Combining N-representability conditions on a budget: 10 electrons in 8 orbitals of the triplet [C]1=C[CH]O1 with its C2–C3 bond stretched to 1.80 Å

The triplet C₃H₂O (SMILES [C]1=C[CH]O1, with its heavy atoms numbered from the left), with its C2–C3 bond stretched from 1.39 to 1.80 Å. Bond lengths in Å: C1–C2 1.32. We keep 10 electrons in 8 localized ROHF/6-31G orbitals of the triplet, and freeze the other 18. Filled in the mean field: 1 = σ(C1–C2), 2 = sp(O), 3 = p(O), 4 = π(C1–C2). Half filled: 5 = sp(C1), 6 = sp(C3). Empty: 7 = π*(C1–C2), 8 = σ*(C1–C2).

H = Σ h_pq E_pq + ½ Σ (pq|rs)(E_pq E_rs − δ_qr E_ps), where E_pq = a_p†a_q + b_p†b_q, and a and b annihilate up and down electrons. Our bounds are for this finite model, defined by these rounded integrals, with h_pq = h_qp, (pq|rs) = (qp|rs) = (rs|pq) and all others zero. Repulsion integrals under 12 were replaced by their mean field. All energies are in millihartree.
h11 = −4447, h22 = −4587, h33 = −4350, h44 = −3510, h55 = −3603, h66 = −3004, h77 = −3379, h88 = −3148, h12 = 35, h13 = −13, h15 = 83, h16 = 3, h18 = −213, h24 = −7, h25 = 15, h26 = 3, h27 = 13, h28 = −36, h34 = −113, h35 = 4, h36 = −203, h37 = 176, h45 = 13, h46 = −91, h47 = −290, h56 = −20, h57 = 3, h58 = 29, h67 = −80, h68 = 1, h78 = −6
(11|11) = 735, (11|22) = 253, (11|33) = 287, (11|44) = 511, (11|55) = 471, (11|66) = 266, (11|77) = 506, (11|88) = 668, (22|22) = 899, (22|33) = 689, (22|44) = 242, (22|55) = 294, (22|66) = 314, (22|77) = 288, (22|88) = 264, (33|33) = 712, (33|44) = 274, (33|55) = 311, (33|66) = 356, (33|77) = 317, (33|88) = 293, (44|44) = 460, (44|55) = 388, (44|66) = 262, (44|77) = 457, (44|88) = 499, (55|55) = 590, (55|66) = 251, (55|77) = 432, (55|88) = 469, (66|66) = 559, (66|77) = 272, (66|88) = 268, (77|77) = 483, (77|88) = 512, (88|88) = 660
(14|14) = 68, (15|15) = 46, (17|17) = 30, (18|18) = 135, (23|23) = 88, (36|36) = 38, (37|37) = 31, (45|45) = 19, (46|46) = 12, (47|47) = 134, (48|48) = 28, (57|57) = 31, (58|58) = 40, (67|67) = 21, (78|78) = 39
(11|15) = −55, (11|18) = 23, (11|28) = −15, (11|37) = 33, (11|46) = 32, (11|47) = 14, (11|58) = 31, (11|67) = 43, (22|18) = 27, (22|25) = −13, (22|27) = −13, (22|28) = 34, (22|36) = 91, (22|37) = −108, (22|47) = 47, (22|58) = −25, (22|67) = −27, (33|18) = 27, (33|28) = 16, (33|36) = 80, (33|37) = −101, (33|47) = 47, (33|58) = −23, (33|67) = −28, (44|15) = −26, (44|37) = 30, (44|46) = 19, (44|47) = −16, (44|58) = 18, (44|67) = 33, (55|15) = 42, (55|18) = 81, (55|34) = 15, (55|36) = 22, (55|37) = 12, (55|45) = −13, (55|46) = 38, (55|47) = 106, (55|58) = −35, (55|67) = 45, (66|15) = −18, (66|36) = −58, (66|46) = −32, (66|67) = −52, (77|15) = −14, (77|18) = 16, (77|36) = 17, (77|37) = 23, (77|46) = 25, (77|47) = 13, (77|67) = 37, (88|15) = −51, (88|28) = −14, (88|36) = 12, (88|37) = 33, (88|46) = 28, (88|58) = 20, (88|67) = 41
(14|57) = 23, (14|78) = 46, (15|18) = 31, (15|47) = 35, (17|45) = 14, (17|48) = 26, (17|57) = 14, (18|34) = 15, (18|46) = 18, (18|47) = 100, (18|58) = −36, (18|67) = 16, (23|26) = 23, (23|27) = −25, (34|47) = 22, (36|37) = −22, (36|47) = 14, (45|57) = 20, (46|47) = 24, (46|67) = 13, (47|58) = −36, (47|67) = 18, (57|78) = 14

What is the best lower bound on the energy E of the lowest triplet that we can find, if the conditions that we add to P, Q and G may cost 8000 in all? The variational 2-RDM (two-electron reduced density matrix) lower bound, or bootstrap, is a semidefinite program. Its unknowns are the one- and two-body moments (expectation values), and it minimizes ⟨H⟩ under conditions that the true state meets. The moments that it finds, the minimizer, need not be those of any state. They can be taken real, and averaged over spin rotations. For an open shell, averaging over rotations makes the program smaller but the bound weaker. We start with the sum rules ⟨N⟩ = 10, ⟨E_pq N⟩ = 10⟨E_pq⟩ and ⟨S²⟩ = 2, and with ⟨O†O⟩ ≥ 0 for every O that removes two electrons (the P condition), adds two (Q) or moves one (G).

For orbital 1, say, α1 = a1†a1, β1 = b1†b1, α1′ = 1 − α1, n1 = E11, m1 = 2 − n1, q1 = n1 − 1, S1 is its spin, and z1, s1 and d1 project on zero, single and double occupation. A configuration lists the number of electrons in each orbital. The upper bound comes from a truncated configuration-interaction (CI) trial state, here CISD (up to two electrons moved from 22221100), at −23473.907. Its main configurations, with their weights rounded down, are 22221100 93.7%, 22201120 2.8%, 22211110 1.6%, 12211111 0.63%, 02221102 0.20%, 22201210 0.15%. We build several such states with the help of full CI, which is affordable here, and pick one with a small error. Full CI also guides the search, by showing how much is left to gain. Numbers are computed in floating point unless they are called proved. Proved bounds are rounded outwards. Unproved energies and gains can be off by 1 in their last digit, as we round them so that they add up. Working uses the printed numbers, an expectation value given without working uses the unrounded moments, and a 0 may be a small number rounded.

P, Q and G give −23485.603, which leaves a gap of 11.696. We show a few of the moments, rounded, in units of 10⁻⁴. We mostly pick ones that differ a lot from the trial state's, or that a test below depends on.
moment | meaning | trial state | minimizer
d8 | σ*(C1–C2) doubly occupied | 25 | 52
q5 | excess electrons in sp(C1) | 7 | 155
z1 | σ(C1–C2) empty | 25 | 51
m4n7 | holes in π(C1–C2) times electrons in π*(C1–C2) | 1450 | 1940
S4·S5 | spin correlation of π(C1–C2) and sp(C1) | −91 | 7
S4·S6 | spin correlation of π(C1–C2) and sp(C3) | −38 | 103
E74² | a pair from π(C1–C2) to π*(C1–C2) | −3263 | −3684
Against the trial state, the minimizer changes the terms of H that move no electrons by +17.64. Among the others, it saves most on moving a pair from π(C1–C2) to π*(C1–C2) (−5.65), then a pair from σ(C1–C2) to σ*(C1–C2) (−4.48), then two electrons from σ(C1–C2) and π(C1–C2) to π*(C1–C2) and σ*(C1–C2) (−3.01).

Erdahl's T1 condition is ⟨O†O + OO†⟩ ≥ 0 for any sum O of products of three annihilators. The three-body terms cancel. T2 is like T1, but for products of a creator followed by two annihilators. The negative eigenvalues of the whole T1 matrix, over spin orbitals, add up to −2367 in those units, with most weight on products of the orbitals 457 (13%), 467 (13%), 447 (6%) and 148 (5%). Those of T2 add up to −8650, led by 7†47 (7%), 7†57 (6%), 5†47 (4%) and 6†47 (4%).

To find the numbered tests, we scan thousands of simple inequalities at the minimizer, and pick a few that it breaks, favouring short ones with a large estimated gain.

(1) X = q5 + q6, the electrons in sp(C1) and sp(C3) less 2, takes integer values, so X² ≥ X.
⟨X⟩ = ⟨q5 + q6⟩ = 155 + 26 = 181
⟨X²⟩ = ⟨2 − s5 − s6 + 2 q5q6⟩ = 20000 − 9828 − 9910 + 2(−68) = 126
⟨½X(X − 1)⟩ = ½(126) − ½(181) = −27.5, which is impossible. The trial state gives 19.9.

(2) The spin of σ*(C1–C2) can't pair fully with σ(C1–C2) and π*(C1–C2) at once. They have spin j ≤ 1, and its product with a spin ½ is at least −(j + 1)/2. So S8·(S1 + S7) ≥ −s8.
⟨s8 + S1·S8 + S7·S8⟩ = 66 + (−37) + (−50) = −21, which is impossible. The trial state gives 12.4.

(3) X = α1′ + α4′ + β4′ − α7 − α8 takes integer values, so X(X − 1) ≥ 0.
⟨½X(X − 1)⟩ = ⟨α7 + α8 + α1′α4′ + α1′β4′ − α1′α7 − α1′α8 + α4′β4′ − α4′α7 − β4′α7 − α4′α8 − β4′α8 + α7α8⟩ = 541 + 85 + 15 + 62 − 39 − 77 + 398 − 485 − 485 − 36 − 47 + 25 = −43, which is impossible. The trial state gives 25.9.

(4) W = 3 S1·S4 + 2 S1·S8 vanishes unless σ(C1–C2) has an unpaired electron. If only orbital 4 has one too, W ≥ −9/4, and if only 8 has, W ≥ −3/2. If both have, W is 5/4 in the quartet and −5/4 ± ½√7 in the doublets. So, rounding down, W ≥ −(21/8) s1.
⟨(21/8) s1 + 3 S1·S4 + 2 S1·S8⟩ = (21/8)(75) + 3(−70) + 2(−37) ≈ −87, which is impossible. The trial state gives 36.

T2′ extends T2 by letting each of its two squares add its own single annihilators, on any of the same orbitals, to O. Braces limit O to some orbitals. Three sets in braces give the orbitals for each of O's three factors. Doublet or quartet limits O to that spin.
A condition's cost is its number of Lagrange multipliers: one for an equation or inequality, and r(r + 1)/2 for each spin block with r rows, which makes 6304 for P, Q and G. Its least eigenvalue is that of its matrix at the current minimizer, in the moments' units, with a row for each distinct product of operators. Its gain is the rise in the bound when we add it and solve again.
These are the candidates, each tried on its own. Some come from the tests. The others are of types drawn at random, with any orbitals picked from many choices for a large estimated gain, at this minimizer or at the one with another candidate added.
condition | cost | least eigenvalue | gain
(a) (2) for every choice of orbitals | 168 | – | 0.382
(b) (4) for every choice of orbitals | 336 | – | 0.318
(c) quartet T2 on {1,4,5,7,8} | 1275 | −72 | 2.403
(d) doublet T2 on {4,5,6,7}†{4,5,7}{1,4,5,7} | 1830 | −198 | 1.974
(e) quartet T2 on {3,4,5,6,7,8}†{1,5,7,8}{4,5,7,8} | 1830 | −67 | 1.885
(f) T1 on {1,4,7}{1,7,8}{3,4,5,6,7} | 1964 | −117 | 3.966
(g) T2 on {4,5,7,8} | 2380 | −183 | 1.802
(h) T2′ on {1,3,4,6,7}†{5,7}{4,5,6} | 2603 | −191 | 1.639

Do the gains add? We try some pairs.
conditions | cost | sum of their gains | gain together
(a) and (c) | 1443 | 2.785 | 2.403
(a) and (d) | 1998 | 2.356 | 2.754
(a) and (g) | 2548 | 2.184 | 2.104
(b) and (e) | 2166 | 2.203 | 2.006
(b) and (f) | 2300 | 4.284 | 3.966
(b) and (g) | 2716 | 2.120 | 2.048
(b) and (h) | 2939 | 1.957 | 2.341
(c) and (f) | 3239 | 6.369 | 4.481
(d) and (g) | 4210 | 3.776 | 2.552
(e) and (g) | 4210 | 3.687 | 3.335
(e) and (h) | 4433 | 3.524 | 3.437
(f) and (g) | 4344 | 5.768 | 4.421
Of these pairs, (c) and (f) overlap most, by 1.888. (a) and (d) help each other most, by 0.398.

These are all the combinations that fit the budget and leave no room for another candidate.
conditions | cost | sum of their gains | gain together
(a), (b), (c), (d), (e) and (f) | 7403 | 10.928 | 5.592
(a), (b), (c), (d), (e) and (g) | 7819 | 8.764 | 4.472
(a), (b), (c), (d), (f) and (g) | 7953 | 10.845 | 5.590
(a), (b), (c), (d) and (h) | 6212 | 6.716 | 4.390
(a), (b), (c), (e), (f) and (g) | 7953 | 10.756 | 5.272
(a), (b), (c), (e) and (h) | 6212 | 6.627 | 4.147
(a), (b), (c), (f) and (h) | 6346 | 8.708 | 5.527
(a), (b), (c), (g) and (h) | 6762 | 6.544 | 4.193
(a), (b), (d), (e) and (h) | 6767 | 6.198 | 4.007
(a), (b), (d), (f) and (h) | 6901 | 8.279 | 4.790
(a), (b), (d), (g) and (h) | 7317 | 6.115 | 3.020
(a), (b), (e), (f) and (h) | 6901 | 8.190 | 5.489
(a), (b), (e), (g) and (h) | 7317 | 6.026 | 3.917
(a), (b), (f), (g) and (h) | 7451 | 8.107 | 4.668
(a), (c), (d), (e) and (h) | 7706 | 8.283 | 4.489
(a), (c), (d), (f) and (h) | 7840 | 10.364 | 5.713
(a), (c), (e), (f) and (h) | 7840 | 10.275 | 5.544
(b), (c), (d), (e) and (h) | 7874 | 8.219 | 4.489
We keep (a), (c), (d), (f) and (h). Adding up the separate gains would have chosen (a), (b), (c), (d), (e) and (f), and lost 0.121.

The gap is now 5.983. What is still wrong with the minimizer? The unit is now 10⁻⁵.
moment | meaning | trial state | minimizer
q5 | excess electrons in sp(C1) | 66 | 856
s5 | sp(C1) singly occupied | 99676 | 98928
m1n8 | holes in σ(C1–C2) times electrons in σ*(C1–C2) | 1590 | 2128
E15E85 | electrons from sp(C1) to σ(C1–C2) and from sp(C1) to σ*(C1–C2) | −65 | −238
E71E84 | electrons from σ(C1–C2) to π*(C1–C2) and from π(C1–C2) to σ*(C1–C2) | 361 | −1051
Against the trial state, the minimizer changes the terms of H that move no electrons by +11.63. Among the others, it saves most on moving two electrons from σ(C1–C2) and π(C1–C2) to π*(C1–C2) and σ*(C1–C2) (−2.73), then a pair from σ(C1–C2) to σ*(C1–C2) (−1.98), then an electron from π(C1–C2) to π*(C1–C2) (−1.40).

The negative eigenvalues of T1 add up to −5941, led by 467 (9%), 148 (8%), 457 (7%) and 178 (5%). Those of T2 add up to −20531, led by 6†47 (3%), 3†36 (3%), 7†48 (3%) and 7†66 (2%).

(5) This tests the amplitude for moving two electrons from sp(C1) to σ(C1–C2) and σ*(C1–C2) with the T1 operators u = a5b5a8, v = a1a8b8 and w = a1b1a5, writing (u,v) for ⟨u†v + vu†⟩.
(u,u) = ⟨α5β5α8 + α5′β5′α8′⟩ = ⟨1 − α5 − β5 − α8 + α5β5 + α5α8 + β5α8⟩ = 100000 − 50428 − 50428 − 816 + 964 + 314 + 396 = 2
(v,v) = ⟨α1α8β8 + α1′α8′β8′⟩ = ⟨α1′ − α1′α8 − α1′β8 + α8β8⟩ = 851 − 657 − 407 + 369 = 156
(w,w) = ⟨α1β1α5 + α1′β1′α5′⟩ = ⟨α5 + α1′β1′ − α1′α5 − β1′α5⟩ = 50428 + 359 − 479 − 517 = 49791
(u,v) = ⟨−a1†b8†b5a5⟩ = 119
(u,w) = ⟨−a8†b5†b1a1⟩ = 969
(v,w) = ⟨−a8†b8†b1a5⟩ = −1161
For O = 20u − 12v − w, (O,O) = 400(2) + 144(156) + 49791 − 480(119) − 40(969) + 24(−1161) = −50689, which is impossible. The trial state gives 35874.

(6) X = α5 + β5 + α8 + β8 − α1′ − 1 takes integer values, so X(X − 1) ≥ 0.
⟨½X(X − 1)⟩ = ⟨1 + 2 α1′ − α5 − β5 − α8 − β8 − α1′α5 − α1′β5 − α1′α8 − α1′β8 + α5β5 + α5α8 + β5α8 + α5β8 + β5β8 + α8β8⟩ = 100000 + 2(851) − 50428 − 50428 − 816 − 816 − 479 − 517 − 657 − 407 + 964 + 314 + 396 + 396 + 314 + 369 = −93, which is impossible. The trial state gives 68.

Leaving out each addition in turn would lose 0.000, 0.923, 0.186, 1.323 and 0.136. So (2) for every choice of orbitals could now be dropped. For comparison, P, Q and G would leave 4.252 with all of T1 at a cost of 15792, or 1.733 with all of T2′ at a cost of 164856.

For the member of the multiplet with Sz = S, which S₊ annihilates, instead of the average over rotations, P, Q and G alone would cost 18200 and leave an energy gap of 4.206.

For the conditions that we kept, the Lagrange multipliers write H as a constant plus terms with nonnegative expectation values (a sum-of-squares certificate, too long to print). Rounding them and the trial state, checking in exact arithmetic and rounding the result outwards proves −23479.891 ≤ E ≤ −23473.907.
Evaluating the certificate in the trial state shows where the remaining gap is, rounded so as to add up: 0.160 in P, 0.746 in Q, 3.350 in G, 0.295 in quartet T2 on {1,4,5,7,8}, 0.323 in doublet T2 on {4,5,6,7}†{4,5,7}{1,4,5,7}, 0.810 in T1 on {1,4,7}{1,7,8}{3,4,5,6,7} and 0.299 in T2′ on {1,3,4,6,7}†{5,7}{4,5,6}. The other condition has under 0.001. Full CI gives −23475.107, so 1.200 of the gap is the trial state's own error.